Is ClHgI linear or bent?

Let ρ be the departure of the Cl–Hg–I angle of ClHgI from 180°, in radians, and model the bend as motion in a whole plane with radius ρ. In cm⁻¹,

H = −0.166∇² + V, V = 9137ρ² − 1855ρ⁴ + 609ρ⁶.

V was fitted to MP2/def2-TZVPP energies along a relaxed scan to ρ = 0.8 (rms error 2 cm⁻¹), and K = 0.166 comes from the mass-weighted length of that path's inner part; the rounded numbers define H. Its levels E(n, ℓ) have n radial nodes and angular momentum ℓ. Bound γ = 1 − 4[E(0,1) − E(0,0)]/[E(1,0) − E(0,0)], which is −1 for a harmonic linear molecule and +1 for a rigidly bent one. All claims are about this model, not about experiment.

Bounds, including derived ones, are rounded outwards (lower ones down, upper ones up). Slacks come from the printed numbers.

V is lowest at 180°, with harmonic quantum 2√(0.166·9137) = 77.89. Put t = ρ². The uncertainty relation in sector ℓ is ⟨−∇²⟩⟨t⟩ ≥ (ℓ + 1)², so a line under V(t) gives a bound. V exceeds its tangent at t = b by (−1855 + 1218b + 609t)(t − b)², which is nonnegative only for b ≥ 1.52. For ℓ = 0, b = 1.523 gives −0.03 + 2√(0.166·7724.4495), so E(0,0) ≥ 71.5. For ℓ = 1, b = 1.523 gives −0.03 + 4√(0.166·7724.4495), so E(0,1) ≥ 143. For ℓ = 2, b = 1.523 gives −0.03 + 6√(0.166·7724.4495), so E(0,2) ≥ 214.

From above, the radial function ρ^p exp(−kt) has ⟨tʲ⟩ = (p + 1)…(p + j)/(2k)ʲ and kinetic energy 2Kk(1 + ℓ²/p), or 2Kk at ℓ = 0. For ℓ = 0, p = 0 and k = 117 give kinetic energy 38.84400 and ⟨V⟩ = 39.04701 − 0.06776 + 0.00029, so E(0,0) ≤ 77.8236. For ℓ = 1, p = 1 and k = 117 give kinetic energy 77.68800 and ⟨V⟩ = 78.09402 − 0.20327 + 0.00114, so E(0,1) ≤ 155.5799. For ℓ = 2, p = 2 and k = 117 give kinetic energy 116.53200 and ⟨V⟩ = 117.14103 − 0.40653 + 0.00285, so E(0,2) ≤ 233.2694.

Barta's bound, the least local energy Hψ/ψ of a nodeless radial function, can follow the shape of V. The function exp(−103.9t)(1 + 1.75t)^(−7.6) has local energy

(77.8208 + 257.866t + 2036.25t² + 146.503t³ − 3549.44t⁴ + 1865.06t⁵)/(1 + 1.75t)²,

which dips to 77.7920 at t = 0.004 and 87.9556 at t = 1.2. The table gives its minimum, checked by Sturm's theorem, and each bound's slack, which is its distance to the opposite bound in the last row of the final table, relative to the zero-point energy 77.82.

ℓ | Barta's function | bound | slack | slack of the tangent | slack from above
0 | exp(−103.9t)(1 + 1.75t)^(−7.6) | 77.791 | 0.042% | 8.1% | 0.00014%
1 | ρ exp(−105.2t)(1 + 2.73t)^(−4.4) | 155.46 | 0.15% | 16% | 7.7×10⁻⁵%
2 | ρ² exp(−93.87t)(1 + 0.567t)^(−41) | 233.258 | 0.014% | 25% | 0.00030%

E(1,0) has a node, so Barta's bound does not reach it. Write V = −240.128 + 7878.12ρ² + (93.8 + 609ρ²)(ρ² − 1.6)², and replace the square of R = ρ² − 1.6 by RPR ≤ R², where P projects on N states of the oscillator in front (and likewise for ρR, with ρ times those states), as Bazley and Fox do. That lowers every level and leaves a finite matrix. With Ritz values from above, in N + 2 states:

N | E(0,0) | E(0,1) | E(0,2) | E(1,0) | γ | time
1 | [−17, 78] | [55, 156] | [127, 234] | [78, 234] | no bound | 10 ms
2 | [77.8193, 77.8235] | [155.566, 155.580] | [233.238, 233.270] | [133, 234] | [−4.7, −0.9] | 10 ms
3 | [77.823490, 77.823495] | [155.57983, 155.57985] | [233.26913, 233.26918] | [233.163, 233.203] | [−1.00224, −1.00171] | 10 ms
4 | [77.823494, 77.823495] | [155.57984, 155.57985] | [233.26917, 233.26918] | [233.20217, 233.20224] | [−1.00173, −1.00172] | 10 ms

So in this model ClHgI is close to the linear limit. E(1,0) − E(0,2), which is zero for an oscillator, lies in [−0.067010, −0.066930].

Gaps and ratios use the printed bounds unless stated. Intermediate decimals and uncertified values are each rounded from full precision. The verdict uses the row N = 4.